Exact dimer ground states of a spin-½ chain with two dimers per cell

Each cell n ∈ ℤ has spins aₙ, bₙ, cₙ and dₙ of length ½ (ħ = 1), in that order. With Tₙ = aₙ + bₙ and Uₙ = cₙ + dₙ,

H = D + λV, D = Σₙ [0.5 Tₙ² + 0.5 Uₙ²], V = Σₙ [cₙ·Tₙ₊₁ − dₙ·Tₙ + 2 bₙ₊₁·Tₙ].

Singlets on these dimers have energy 0. Bracket the range −λ₋ ≤ λ ≤ λ₊ in which no state is lower.

Bounds are rounded outwards (lower ones down, upper ones up), but values after ≈ are rounded to the nearest. Percentages come from the printed bounds.

If C is a spin, or a sum of spins, outside a dimer of total spin T, and has length at most ℓ, then −r T²/2 ≤ C·T ≤ ℓ T²/2, with r = 1 for ℓ = ½ and ℓ + 1 otherwise, the triplet being the worst case. H ≥ 0 as long as each dimer's term in D pays for its terms in λV.

For λ > 0, the terms of V, grouped by dimer, obey (cₙ₋₁ + bₙ₊₁)·Tₙ + bₙ₊₁·Tₙ − dₙ·Tₙ ≥ −(2 + 1 + 1/2) Tₙ²/2, so λ₊ ≥ 2/7.

Any state with ⟨λV⟩ < 0 wins once |λ| > ⟨D⟩/|⟨V⟩|. Trial states that gained little or nothing are left out. As a product state that repeats every cell, couple a₁ with b₂ to a singlet, so that ⟨a₁·b₂⟩ = −3/4; likewise c₁ with d₁. Per cell this has ⟨D⟩ = 3/4 and ⟨V⟩ = −3/2, so λ₊ ≤ 1/2. Matrix-product states of bond dimension χ give λ₊ ≤ 0.8103/1.6465 ≤ 0.4922 (χ = 4), 0.7620/1.6216 ≤ 0.47 (χ = 8) and 0.7328/1.5678 ≤ 0.4675 (χ = 16). Sharing each term among its copies in a cluster, equally or optimally, gives these lower bounds on λ₊:

best cluster tried of each length | equal shares | optimized | short of 0.4675 by | time
a₁…b₂ | 0.358 | 0.4339 | 7.2% | 0.03 s
a₁…c₂ | 0.358 | 0.4339 | 7.2% | 0.03 s
c₁…b₃ | 0.338 | 0.434 | 7.2% | 0.05 s
b₁…b₃ | 0.338 | 0.434 | 7.2% | 0.07 s
a₁…b₃ | 0.393 | 0.455 | 2.7% | 0.2 s
a₁…c₃ | 0.393 | 0.455 | 2.7% | 0.6 s
a₁…d₃ | 0.3939 | 0.455 | 2.7% | 4 s

So 0.455 ≤ λ₊ ≤ 0.4675. The lower bound comes from the row a₁…b₃, and the upper from the state with χ = 16, by separate certificates that are not printed.

For λ < 0, the terms of −V, grouped by dimer, obey dₙ·Tₙ − (cₙ₋₁ + bₙ₊₁)·Tₙ − bₙ₊₁·Tₙ ≥ −(1 + 1 + 1/2) Tₙ²/2, so λ₋ ≥ 2/5. H is also the sum of the translates of

(5/12) T₁² + (1/12) T₂² + 0.5 U₁² + λ[c₁·T₂ − d₁·T₁ + 2 b₂·T₁],

which on a₁…b₂ first turns negative at |λ| = 1.0781 for total spin 0, 0.6527 for 1, 0.5924 for 2 and 2.0000 for 3, so λ₋ ≥ 0.592.

As a product state that repeats every cell, couple a₁ + c₁ (spin 1) with d₁ to total spin ½, pointing up, so that, for example, ⟨a₁·d₁⟩ = −1/2, ⟨aᶻ₁⟩ = 1/3 and ⟨dᶻ₁⟩ = −1/6; point b₁ up. Per cell this has ⟨D⟩ = 7/6 and ⟨V⟩ = 61/36, so λ₋ ≤ 42/61 ≈ 0.6885. Matrix-product states give λ₋ ≤ 1.2851/2.0986 ≤ 0.6124 (χ = 4) and 1.2270/2.0186 ≤ 0.6079 (χ = 8). Clusters give these lower bounds on λ₋:

best cluster tried of each length | equal shares | optimized | short of 0.6079 by | time
a₁…b₂ | 0.4969 | 0.592 | 2.6% | 0.02 s
a₁…c₂ | 0.4969 | 0.592 | 2.6% | 0.02 s
a₁…d₂ | 0.530 | 0.595 | 2.1% | 0.03 s
a₁…a₃ | 0.530 | 0.595 | 2.1% | 0.08 s
a₁…b₃ | 0.525 | 0.6014 | 1.1% | 0.2 s
a₁…c₃ | 0.525 | 0.6014 | 1.1% | 0.6 s
a₁…d₃ | 0.545 | 0.6026 | 0.87% | 3 s

So 0.6026 ≤ λ₋ ≤ 0.6079. The lower bound comes from the row a₁…d₃, and the upper from the state with χ = 8, by separate certificates that are not printed.